Raising a lower bound with dressed operators: two B–H σ bonds and one B–N π bond of aminoborane

Aminoborane (BH₄N, SMILES BN). Bond lengths in Å: B–N 1.38; B–H3, B–H4 1.17. We keep 6 electrons in 6 atom-centred combinations of RHF/cc-pVDZ orbitals, and freeze the other 10. They are 1 = sp(B→H3), 2 = s(H3), 3 = sp(B→H4), 4 = s(H4), 5 = p(B), 6 = p(N).

Let a_p and b_p remove an up and a down electron from orbital p, and E_pq = a_p†a_q + b_p†b_q. Then H = Σ h_pq E_pq + ½ Σ (pq|rs) (E_pq E_rs − δ_qr E_ps) is defined by these rounded integrals, with h_pq = h_qp and (pq|rs) = (qp|rs) = (rs|pq). Any others are set to zero. That can drop small repulsion integrals. With that and the rounding, this H is only a model of the active space. Energies are in millihartree.
h11 = −2143, h22 = −1857, h33 = −2143, h44 = −1857, h55 = −2041, h66 = −2012, h12 = −381, h13 = −59, h14 = −25, h23 = −25, h24 = −50, h34 = −381, h56 = −94
(11|11) = 643, (11|22) = 467, (11|33) = 521, (11|44) = 341, (11|55) = 492, (11|66) = 305, (22|22) = 824, (22|33) = 341, (22|44) = 240, (22|55) = 342, (22|66) = 228, (33|33) = 643, (33|44) = 467, (33|55) = 492, (33|66) = 305, (44|44) = 824, (44|55) = 342, (44|66) = 228, (55|55) = 488, (55|66) = 317, (66|66) = 690
(12|12) = 13, (13|13) = 53, (14|14) = 9, (15|15) = 59, (16|16) = 2, (23|23) = 9, (25|25) = 4, (34|34) = 13, (35|35) = 59, (36|36) = 2, (45|45) = 4, (56|56) = 6
(11|12) = 10, (11|13) = 15, (11|14) = 22, (11|24) = −4, (11|34) = −17, (11|56) = −12, (22|12) = 14, (22|13) = 14, (22|14) = 18, (22|23) = −35, (22|24) = −4, (22|34) = −12, (22|56) = −8, (33|12) = −17, (33|13) = 15, (33|23) = 22, (33|24) = −4, (33|34) = 10, (33|56) = −12, (44|12) = −12, (44|13) = 14, (44|14) = −35, (44|23) = 18, (44|24) = −4, (44|34) = 14, (44|56) = −8, (55|12) = −7, (55|13) = 7, (55|14) = 10, (55|23) = 10, (55|24) = −2, (55|34) = −7, (55|56) = −6, (66|12) = −10, (66|13) = −34, (66|14) = 12, (66|23) = 12, (66|24) = −3, (66|34) = −10, (66|56) = −11
(12|13) = 4, (12|14) = 2, (12|23) = −4, (13|14) = −6, (13|23) = −6, (13|24) = −2, (13|34) = 4, (13|56) = −6, (14|23) = −2, (14|34) = −4, (15|16) = −5, (15|25) = 3, (15|35) = 29, (15|36) = −5, (15|45) = 2, (16|35) = −5, (23|34) = 2, (25|35) = 2, (35|36) = −5, (35|45) = 3

E₀ is the lowest energy of this finite-basis H for 6 electrons with total spin 0. ⟨H⟩ is linear in the moments γ_pq = ⟨E_pq⟩ and Γ(pq|rs) = ⟨E_pq E_rs⟩ − δ_qr γ_ps, the spin-free one- and two-electron reduced density matrices (RDMs). As H is real, we can take the state to be real, with γ_pq = γ_qp and Γ(pq|rs) = Γ(rs|pq) = Γ(qp|sr). Minimizing ⟨H⟩ over all values of the moments that meet a chosen set of necessary conditions is a semidefinite program, and gives a lower bound (the variational 2-RDM method, or bootstrap).

Our operators are the excitations E_pq, the triplet excitations M_pq = √6 b_p†a_q, the singlet pairs S_pq = b_q a_p + b_p a_q, the triplet pairs T_pq = √6 a_q a_p, the hole pairs S† and T†, and c_p = √2 a_p and c†. The square roots only clear fractions. Averaging a state over all directions of its spin leaves γ and Γ unchanged, so we always do so, for trial states too. Then γ and Γ determine the averages of our operators' products. Normal ordering gives
⟨M_pq†M_rs⟩ = 3δ_pr γ_qs − Γ(qp|rs) − 2Γ(qs|rp)
⟨T_pq†T_rs⟩ = Γ(pr|qs) − Γ(ps|qr)
For holes, add 2δ_pq w_rs + 2δ_rs w_pq − δ_ps w_rq − δ_rq w_ps to each Γ(pq|rs), where w = δ − γ.

The N-representability conditions that we impose are:
- Sum rules, two for the number of electrons and one for the total spin: Σ γ_pp = 6, Σ_r Γ(pq|rr) = 5γ_pq and Σ_r Γ(pr|rq) = −γ_pq.
- Box bounds: 0 ≤ γ_pp ≤ 2, 0 ≤ Γ(pp|qq) ≤ 4, and any other γ is within ±1 and Γ within ±2.
- ⟨A†A⟩ ≥ 0 for each single operator A above.
- The square O†O has ⟨O†O⟩ ≥ 0 for every real combination O of the operators in a chosen basis, so that their moment matrix ⟨A†B⟩ is positive semidefinite. It has a block for each type of operator, and the constant 1 counts as type E. Complete blocks give the P (S, T), Q (S†, T†) and G (E, M) conditions.

This H is small enough to diagonalize, so we do that first. To make a trial state, we take the main kets of the exact lowest state, and optimize and round their amplitudes. This trial state, which we don't normalize, gives an upper bound. In its kets, pq creates the singlet pair a_p†b_q† + a_q†b_p†, and pp creates a_p†b_p†.
ψ = 100|12 34 66⟩ + 87|12 44 66⟩ + 87|22 34 66⟩ + 83|11 34 66⟩ + 83|12 33 66⟩ + 75|11 44 66⟩ + 75|22 33 66⟩ + 74|22 44 66⟩ + 67|11 33 66⟩ + 54|12 34 56⟩ + 49|12 44 56⟩ + 49|22 34 56⟩ + 43|11 34 56⟩ + 43|12 33 56⟩ + 42|22 44 56⟩ + 40|11 44 56⟩ + 40|22 33 56⟩ + 34|11 33 56⟩ + 14|12 34 55⟩ + 13|12 44 55⟩ + 13|22 34 55⟩ + 12|22 44 55⟩ + 11|11 34 55⟩ + 11|11 44 55⟩ + 11|12 33 55⟩ + 11|22 33 55⟩ + 8|11 33 55⟩ − 5|12 55 66⟩ − 5|34 55 66⟩ − 4|11 55 66⟩ − 4|22 55 66⟩ + 4|24 55 66⟩ − 4|33 55 66⟩ − 4|44 55 66⟩ − 3|13 22 66⟩ − 3|13 44 66⟩ − 2|13 22 56⟩ − 2|13 44 56⟩ + 2|14 25 36⟩ + 2|14 55 66⟩ − 2|15 23 46⟩ + 2|15 26 44⟩ + 2|22 35 46⟩ + 2|23 55 66⟩ + |11 23 56⟩ − |14 22 56⟩ + |14 33 56⟩ − |23 44 56⟩
Its energy is U ≈ −8401.961, and its correlation energy, counted from the determinant of its most occupied natural orbitals, is 32. The orbitals hold 0.97, 1.03, 0.97, 1.03, 0.39 and 1.61 electrons. By the gap we mean U minus the lower bound, and by a gain or loss a rise or fall of the lower bound. We also solve with complete blocks beforehand, and use that bound and E₀ to judge our progress and decide when to stop.

We start with these operators in the basis:
Complete blocks: E, S, S†, T
The bound is then −8412.49.

The solver's cost grows with the size of the moment matrix, so here we add dressed operators: fixed combinations of up to 5 terms, each of which takes only one row. To find candidates, we take the matrix that each block would have if it were complete, as 1 − θ times its value at the minimizer plus θ times its value in ψ. We search it for small submatrices with a negative eigenvalue, and round the lowest eigenvectors of the most promising. There are three ways to use each: imposing only its own square, adding it to the basis as one operator, so that it can mix with the others in its block, and adding each of its terms separately. Each way includes the one before. At each step we try each candidate as one operator, and keep the one that gains most. Afterwards we compare the three ways for the winner and a random sample of the others. Choices are made before rounding, and ties or very near ties are broken arbitrarily. Gains, losses and computed bounds follow from the rounded gaps, so a very small gain or loss shows as zero. Moments, matrix entries, weights and other diagnostics are each rounded from unrounded values, so they can disagree in the last digits, or show as zero when small. Numbers are computed in floating point unless they are called proved. Proved bounds are rounded outwards, and the windows between them come from the printed numbers, as do percentages. By the minimizer we mean the optimal moments, taken near their analytic centre if they aren't unique.

The dual solution is a certificate: it writes ⟨H⟩ as the bound plus nonnegative terms, such as weighted squares. A term's slack is its value in ψ, so the slacks add up to the gap and show where the bound, or ψ, falls short. In a tight certificate, an operator's square can therefore have a large weight only if the operator nearly annihilates ψ. A certificate's split into squares isn't unique, so squares that we quote in different places can come from different splits. If a square averages to −v at the minimizer, forcing it up to zero should raise the bound by about kv²/2, where k is its stiffness. A new operator often gains more than that, since it allows other squares too. One extra solve gives the stiffness of every square: 1/k = gᵀ(∇²Φ)⁻¹g, where g is the gradient of that average with respect to the independent moments, and Φ = −μ Σ log det is the interior-point solver's barrier, summed over the blocks and scalar inequalities, at the central path's point with μ = gap/200.

Step 1. The gap is 10.53. We try 11 candidates, and show 5.
Slack in each block or other part of the certificate, leaving out any that rounds to zero: E 4.3, S 2.4, S† 2.9, T 0.9.
Terms with most slack, taking at most one from each block: the square of E51 + E53 + 0.95 E15 + 0.95 E35 + … with weight 12 has 1.0; the square of S25† + S45† + 0.69 S15† + 0.69 S35† + … with weight 19 has 0.9.
The off-diagonal moments that lower the minimizer's energy most, relative to ψ, are Γ(15|51) = −0.24 (−0.19 in ψ; coefficient 59 in ⟨H⟩, counting every term with this moment), Γ(35|53) = −0.24 (−0.19 in ψ; coefficient 59 in ⟨H⟩), Γ(13|31) = −0.52 (−0.46 in ψ; coefficient 53 in ⟨H⟩) and γ56 = 0.773 (0.767 in ψ; coefficient −188 in ⟨H⟩).
The minimizer has γ55 = 0.400 (0.389 in ψ) and Γ(56|65) = 0.378 (0.359 in ψ; coefficient 6 in ⟨H⟩). For A = T56†, B = T14† and C = T23†,
⟨A†A⟩ = 6 − 3γ55 − 3γ66 + Γ(55|66) − Γ(56|65) = 0
⟨A†B⟩ = Γ(15|46) − Γ(16|45) = −0.0057, ⟨B†B⟩ = 6 − 3γ11 − 3γ44 + Γ(11|44) − Γ(14|41) = 1.464
⟨A†C⟩ = Γ(25|36) − Γ(26|35) = 0.0057, ⟨B†C⟩ = Γ(12|43) − Γ(13|42) = 1.440, ⟨C†C⟩ = 6 − 3γ22 − 3γ33 + Γ(22|33) − Γ(23|32) = 1.464
So O = A + 0.2B − 0.2C has ⟨O†O⟩ = −0.0026, against 0.0033 in ψ.
θ | O | ⟨O†O⟩ | in ψ | k | kv²/2 | gain from its square | as one operator | as separate terms
0.7 | M21 + M43 + 0.8 M11 + 0.8 M33 + 0.5 M65 | −0.22 | 0.016 | 180 | 4.4 | 3.15 | 3.15 | 3.38
0.7 | M65 + 0.7 M43 + 0.56 M33 − 0.2 M66 | −0.080 | 0.0048 | 530 | 1.7 | 1.27 | 1.27 | 1.43
0 | M21 + M43 + M65 + 0.7 M11 − 0.7 M44 | −0.33 | 0.11 | 47 | 2.6 | 2.02 | 2.02 | 2.96
0 | T56† + 0.2 T14† − 0.2 T23† | −0.0026 | 0.0033 | 10000 | 0.03 | 0.03 | 0.03 | 0.03
0.7 | T56† + 0.3 T12† + 0.3 T34† + 0.1 T14† − 0.1 T23† | −0.0030 | 0.00077 | 13000 | 0.06 | 0.05 | 0.05 | 0.30
We keep M21 + M43 + 0.8 M11 + 0.8 M33 + 0.5 M65. The operator M33 + M43 puts an electron into the bonding combination of sp(B→H4) and s(H4), φ3 + φ4 (where φ_p is orbital p), which already holds 1.98 electrons. So its square averages to only 0.059 in ψ, against 1.7 for M33 alone.

Step 2. The gap is 7.38. We try 8 candidates, and show 5.
Slack by part: E 3.2, M 0.4, S 1.2, S† 1.9, T 0.7.
Terms with most slack: the square of E13 − E31 + 0.53 E23 − 0.53 E41 + … with weight 34 has 1.0; the square of S13† + 0.5 S14† + 0.5 S23† + 0.49 S11† + … with weight 44 has 0.7; the square of T56 + 0.19 T14 − 0.19 T23 + 0.12 T12 + … with weight 42 has 0.40.
Off the diagonal, the energy is lowered most by Γ(15|53) = −0.016 (0.004 in ψ; coefficient 58 in ⟨H⟩), γ56 = 0.773 (0.767 in ψ; coefficient −188 in ⟨H⟩), Γ(15|35) = −0.027 (−0.007 in ψ; coefficient 58 in ⟨H⟩) and γ24 = 0.024 (0.014 in ψ; coefficient −100 in ⟨H⟩).
The minimizer has Γ(56|65) = 0.374 (0.359 in ψ; coefficient 6 in ⟨H⟩) and Γ(55|55) = 0.033 (0.027 in ψ). For A = M55, B = M66 and C = M56,
⟨A†A⟩ = 3γ55 − 3Γ(55|55) = 1.090
⟨A†B⟩ = −Γ(55|66) − 2Γ(56|65) = −1.123, ⟨B†B⟩ = 3γ66 − 3Γ(66|66) = 1.11
⟨A†C⟩ = 3γ56 − 3Γ(55|56) = 2.031, ⟨B†C⟩ = −3Γ(56|66) = −2.03, ⟨C†C⟩ = 3γ66 − 2Γ(55|66) − Γ(56|65) = 3.69
So O = A + 0.5B − 0.3C has ⟨O†O⟩ = −0.033, against 0.0058 in ψ.
θ | O | ⟨O†O⟩ | in ψ | k | kv²/2 | gain from its square | as one operator | as separate terms
0.7 | M55 + 0.5 M66 − 0.4 M33 − 0.4 M44 − 0.28 M56 | −0.055 | 0.0041 | 440 | 0.67 | 0.58 | 0.58 | 0.92
0 | M55 + 0.5 M66 − 0.3 M56 | −0.033 | 0.0058 | 1100 | 0.60 | 0.62 | 0.65 | 0.84
0 | M55 + M66 − 0.6 M33 − 0.6 M44 | −0.080 | 0.0061 | 140 | 0.45 | 0.35 | 0.37 | 0.62
0.7 | T56† + 0.3 T12† + 0.3 T34† + 0.1 T14† − 0.1 T23† | −0.0025 | 0.00077 | 19000 | 0.06 | 0.05 | 0.05 | 0.10
0 | T12† − T34† − 0.3 T13† + 0.3 T24† | −0.0086 | 0.014 | 1600 | 0.06 | 0.05 | 0.05 | 0.09
We keep M55 + 0.5 M66 − 0.3 M56. The operator M56 − 2.1 M55 takes an electron from the antibonding combination of p(N) and p(B), φ6 − 2.1φ5, which holds only 0.02 electrons. So its square averages to only 0.072 in ψ, against 3.7 for M56 alone.

Step 3. The gap is 6.73. We try 9 candidates, and show 5.
The minimizer has γ55 = 0.395 (0.389 in ψ) and Γ(16|45) = 0.017 (0.004 in ψ; coefficient 0 in ⟨H⟩). For A = T56†, B = T14† and C = T23†,
⟨A†A⟩ = 6 − 3γ55 − 3γ66 + Γ(55|66) − Γ(56|65) = 0.0015
⟨A†B⟩ = Γ(15|46) − Γ(16|45) = −0.010, ⟨B†B⟩ = 6 − 3γ11 − 3γ44 + Γ(11|44) − Γ(14|41) = 1.510
⟨A†C⟩ = Γ(25|36) − Γ(26|35) = 0.010, ⟨B†C⟩ = Γ(12|43) − Γ(13|42) = 1.480, ⟨C†C⟩ = 6 − 3γ22 − 3γ33 + Γ(22|33) − Γ(23|32) = 1.510
So O = A + 0.3B − 0.3C has ⟨O†O⟩ = −0.0051, against 0.0067 in ψ.
θ | O | ⟨O†O⟩ | in ψ | k | kv²/2 | gain from its square | as one operator | as separate terms
0 | M65 + 0.4 M41 + 0.3 M31 − 0.2 M66 + 0.1 M23 | −0.014 | 0.035 | 510 | 0.05 | 0.05 | 0.21 | 0.46
0.7 | M11 − 0.87 M12 + 0.24 M22 + 0.1 M65 − 0.03 M24 | −0.011 | 0.0028 | 800 | 0.05 | 0.06 | 0.08 | 0.34
0 | M11 + M22 − M33 − M44 | −0.033 | 0.011 | 100 | 0.05 | 0.05 | 0.05 | 0.09
0.7 | T56† + 0.3 T12† + 0.3 T34† + 0.1 T14† − 0.1 T23† | −0.0036 | 0.00077 | 8400 | 0.05 | 0.05 | 0.05 | 0.17
0 | T56† + 0.3 T14† − 0.3 T23† | −0.0051 | 0.0067 | 4600 | 0.06 | 0.06 | 0.06 | 0.06
We keep M65 + 0.4 M41 + 0.3 M31 − 0.2 M66 + 0.1 M23. The operator M31 + M41 puts an electron into the bonding combination of sp(B→H4) and s(H4), φ3 + φ4, which already holds 1.98 electrons. So its square averages to only 0.045 in ψ, against 1.5 for M31 alone.

Step 4. The gap is 6.52. We try 9 candidates, and show 5.
The minimizer has Γ(12|21) = 0.589 (0.578 in ψ; coefficient 13 in ⟨H⟩) and Γ(11|22) = 0.590 (0.579 in ψ). For A = M11, B = M22, C = M24 and D = M13,
⟨A†A⟩ = 3γ11 − 3Γ(11|11) = 1.762
⟨A†B⟩ = −Γ(11|22) − 2Γ(12|21) = −1.7691, ⟨B†B⟩ = 3γ22 − 3Γ(22|22) = 1.763
⟨A†C⟩ = −Γ(11|24) − 2Γ(12|41) = 0.004, ⟨B†C⟩ = 3γ24 − 3Γ(22|24) = 0.036, ⟨C†C⟩ = 3γ44 − 2Γ(22|44) − Γ(24|42) = 1.53
⟨A†D⟩ = 3γ13 − 3Γ(11|13) = −0.033, ⟨B†D⟩ = −2Γ(12|23) − Γ(13|22) = 0.005, ⟨C†D⟩ = −2Γ(12|43) − Γ(13|42) = −1.50, ⟨D†D⟩ = 3γ33 − 2Γ(11|33) − Γ(13|31) = 1.53
So O = A + B − 0.2C − 0.14D has ⟨O†O⟩ = −0.014, against 0.0076 in ψ.
θ | O | ⟨O†O⟩ | in ψ | k | kv²/2 | gain from its square | as one operator | as separate terms
0 | M55 − 0.55 M56 | −0.0035 | 0.0030 | 6000 | 0.04 | 0.05 | 0.11 | 0.23
0 | M11 + M22 − 0.2 M24 − 0.14 M13 | −0.014 | 0.0076 | 630 | 0.06 | 0.05 | 0.11 | 0.25
0.7 | M12 + M34 − 0.87 M33 + 0.86 M22 | −0.031 | 0.0074 | 210 | 0.10 | 0.09 | 0.28 | 0.38
0 | M12 − 0.9 M11 + 0.8 M34 + 0.7 M44 + 0.04 M56 | −0.025 | 0.0075 | 290 | 0.09 | 0.08 | 0.20 | 0.43
0 | M12 − 0.9 M11 − 0.9 M55 + 0.5 M56 | −0.020 | 0.0053 | 260 | 0.05 | 0.05 | 0.10 | 0.41
We keep M12 + M34 − 0.87 M33 + 0.86 M22. The operator M22 + M12 puts an electron into the bonding combination of s(H3) and sp(B→H3), φ2 + φ1, which already holds 1.98 electrons. So its square averages to only 0.028 in ψ, against 1.7 for M22 alone.

Step 5. The gap is 6.24. We try 9 candidates, and show 5.
The minimizer has Γ(34|43) = 0.590 (0.578 in ψ; coefficient 13 in ⟨H⟩) and Γ(33|44) = 0.591 (0.579 in ψ). For A = M33, B = M44, C = M42 and D = M31,
⟨A†A⟩ = 3γ33 − 3Γ(33|33) = 1.7674
⟨A†B⟩ = −Γ(33|44) − 2Γ(34|43) = −1.7720, ⟨B†B⟩ = 3γ44 − 3Γ(44|44) = 1.7670
⟨A†C⟩ = −2Γ(23|34) − Γ(24|33) = 0.006, ⟨B†C⟩ = 3γ24 − 3Γ(24|44) = 0.031, ⟨C†C⟩ = 3γ22 − 2Γ(22|44) − Γ(24|42) = 1.52
⟨A†D⟩ = 3γ13 − 3Γ(13|33) = −0.031, ⟨B†D⟩ = −Γ(13|44) − 2Γ(14|43) = 0.007, ⟨C†D⟩ = −2Γ(12|43) − Γ(13|42) = −1.48, ⟨D†D⟩ = 3γ11 − 2Γ(11|33) − Γ(13|31) = 1.52
So O = A + B − 0.2C − 0.15D has ⟨O†O⟩ = −0.011, against 0.0065 in ψ.
θ | O | ⟨O†O⟩ | in ψ | k | kv²/2 | gain from its square | as one operator | as separate terms
0 | M55 − 0.55 M56 | −0.0031 | 0.0030 | 6200 | 0.03 | 0.05 | 0.17 | 0.28
0 | M33 + M44 − 0.2 M42 − 0.15 M31 | −0.011 | 0.0065 | 920 | 0.06 | 0.06 | 0.15 | 0.33
0 | M33 + M44 | −0.010 | 0.0036 | 990 | 0.05 | 0.05 | 0.11 | 0.14
0.7 | M33 + M44 − 0.1 M42 − 0.08 M31 − 0.02 M14 | −0.013 | 0.0032 | 970 | 0.08 | 0.08 | 0.15 | 0.37
0.7 | M33 + M44 − 0.02 M42 | −0.011 | 0.0033 | 990 | 0.06 | 0.06 | 0.14 | 0.20
We keep M55 − 0.55 M56. The operator M55 − 0.5 M56 takes an electron from the antibonding combination of p(B) and p(N), φ5 − 0.5φ6, which holds only 0.02 electrons. So its square averages to only 0.008 in ψ, against 1.1 for M55 alone.

Step 6. The gap is 6.07. We try 8 candidates, and show 5.
The minimizer has Γ(34|43) = 0.590 (0.578 in ψ; coefficient 13 in ⟨H⟩) and Γ(33|44) = 0.591 (0.579 in ψ). For A = M33 and B = M44,
⟨A†A⟩ = 3γ33 − 3Γ(33|33) = 1.767
⟨A†B⟩ = −Γ(33|44) − 2Γ(34|43) = −1.7699, ⟨B†B⟩ = 3γ44 − 3Γ(44|44) = 1.766
So O = A + B has ⟨O†O⟩ = −0.0068, against 0.0036 in ψ.
θ | O | ⟨O†O⟩ | in ψ | k | kv²/2 | gain from its square | as one operator | as separate terms
0 | M33 + M44 | −0.0068 | 0.0036 | 1000 | 0.02 | 0.02 | 0.10 | 0.15
0.7 | M11 − 0.77 M12 + 0.4 M21 + 0.13 M14 − 0.1 M13 | −0.0090 | 0.0023 | 970 | 0.04 | 0.05 | 0.13 | 0.37
0 | M34 + 0.9 M21 − 0.9 M33 − 0.76 M22 | −0.021 | 0.0068 | 420 | 0.09 | 0.10 | 0.12 | 0.26
0 | M34 + 0.9 M21 − 0.9 M33 + 0.7 M11 − 0.1 M32 | −0.024 | 0.014 | 310 | 0.09 | 0.09 | 0.12 | 0.30
0 | M34 + 0.9 M21 − 0.9 M33 + 0.7 M11 | −0.018 | 0.011 | 300 | 0.05 | 0.05 | 0.10 | 0.24
We keep M11 − 0.77 M12 + 0.4 M21 + 0.13 M14 − 0.1 M13. To see why M12 and M11 go together, note that M12|22 34 66⟩ = M11|12 34 66⟩. These kets have amplitudes 87 and 100 in ψ, so they cancel in M12 − 0.87 M11. Its square averages to 0.003 in ψ, against 1.3 for M12 alone.

Step 7. The gap is 5.94. We try 7 candidates, and show 4.
The minimizer has γ55 = 0.402 (0.389 in ψ). For A = T56†, B = T12†, C = T14† and D = T23†,
⟨A†A⟩ = 6 − 3γ55 − 3γ66 + Γ(55|66) − Γ(56|65) = 0.0008
⟨A†B⟩ = Γ(15|26) − Γ(16|25) = −0.0014, ⟨B†B⟩ = 6 − 3γ11 − 3γ22 + Γ(11|22) − Γ(12|21) = 0.005
⟨A†C⟩ = Γ(15|46) − Γ(16|45) = −0.0091, ⟨B†C⟩ = −3γ24 + Γ(11|24) − Γ(12|41) = −0.034, ⟨C†C⟩ = 6 − 3γ11 − 3γ44 + Γ(11|44) − Γ(14|41) = 1.506
⟨A†D⟩ = Γ(25|36) − Γ(26|35) = 0.0075, ⟨B†D⟩ = 3γ13 + Γ(12|23) − Γ(13|22) = −0.029, ⟨C†D⟩ = Γ(12|43) − Γ(13|42) = 1.474, ⟨D†D⟩ = 6 − 3γ22 − 3γ33 + Γ(22|33) − Γ(23|32) = 1.506
So O = A + 0.3B + 0.3C − 0.3D has ⟨O†O⟩ = −0.0047, against 0.0063 in ψ.
θ | O | ⟨O†O⟩ | in ψ | k | kv²/2 | gain from its square | as one operator | as separate terms
0 | M65 + 0.4 M23 + 0.36 M13 − 0.24 M66 | −0.0055 | 0.0087 | 1300 | 0.02 | 0.02 | 0.14 | 0.33
0 | M65 + 0.4 M23 + 0.34 M13 − 0.2 M66 − 0.05 M32 | −0.0086 | 0.018 | 970 | 0.04 | 0.04 | 0.09 | 0.39
0 | T56† + 0.3 T12† + 0.3 T14† − 0.3 T23† + 0.3 T34† | −0.0060 | 0.0058 | 4600 | 0.08 | 0.10 | 0.10 | 0.12
0 | T56† + 0.3 T12† + 0.3 T14† − 0.3 T23† | −0.0047 | 0.0063 | 5100 | 0.06 | 0.07 | 0.07 | 0.10
We keep M65 + 0.4 M23 + 0.36 M13 − 0.24 M66. Note that M65|12 34 55⟩ = M66|12 34 56⟩. These kets have amplitudes 14 and 54 in ψ, so they cancel in M65 − 0.26 M66. Its square averages to 0.0010 in ψ, against 0.076 for M65 alone.

With 7 dressed operators, the bound is −8407.76 and the gap is 5.80. We stop here, because the gap meets our target of 5.90. We did try 8 more candidates, which would have gained up to 0.09, but we leave them out. The operators' squares alone would leave a gap of 6.56, and their separate terms (16 operators) would leave 5.28.
For comparison, a greedy search with up to 7 plain operators, which also adds many operators at once and prunes them, picks these, with the gap after each: M11, M21, M33, M43 and M65 → 7.15; M55 and M56 → 6.49.

Completing every block, which gives all of P, Q and G, would leave a gap of 4.89. Adding the T1 and T2 conditions as well, ⟨O†O + OO†⟩ ≥ 0 for every cubic O, would leave 1.330.

The sum-of-squares certificate for the conditions that we chose, rounded to rational numbers and verified in exact arithmetic, proves E₀ ≥ −8407.76. These are some of its main squares:
weight | operator | slack
206 | E22 − 0.45 E21 + 0.41 E12 − 1.48 + … | 0.3
178 | E44 − 0.51 E43 + 0.47 E34 − 1.22 + … | 0.3
162 | E33 + 0.69 E11 + 0.42 E43 − 1.92 + … | 0.3
79 | S34† + 0.72 S44† + 0.49 S33† + 0.13 S12† + … | 0.2
70 | S12† + 0.79 S22† + 0.42 S11† + 0.09 S56† + … | 0.2
48 | S34 − 0.78 S44 − 0.41 S33 + 0.18 S14 + … | 0.1

With the trial state, we have proved −8407.76 ≤ E₀ ≤ −8401.96, a window of 5.80, or 18% of ψ's correlation energy. Our earlier diagonalization gave E₀ ≈ −8403.28, so the lower bound is off by 4.48 and the upper by 1.32.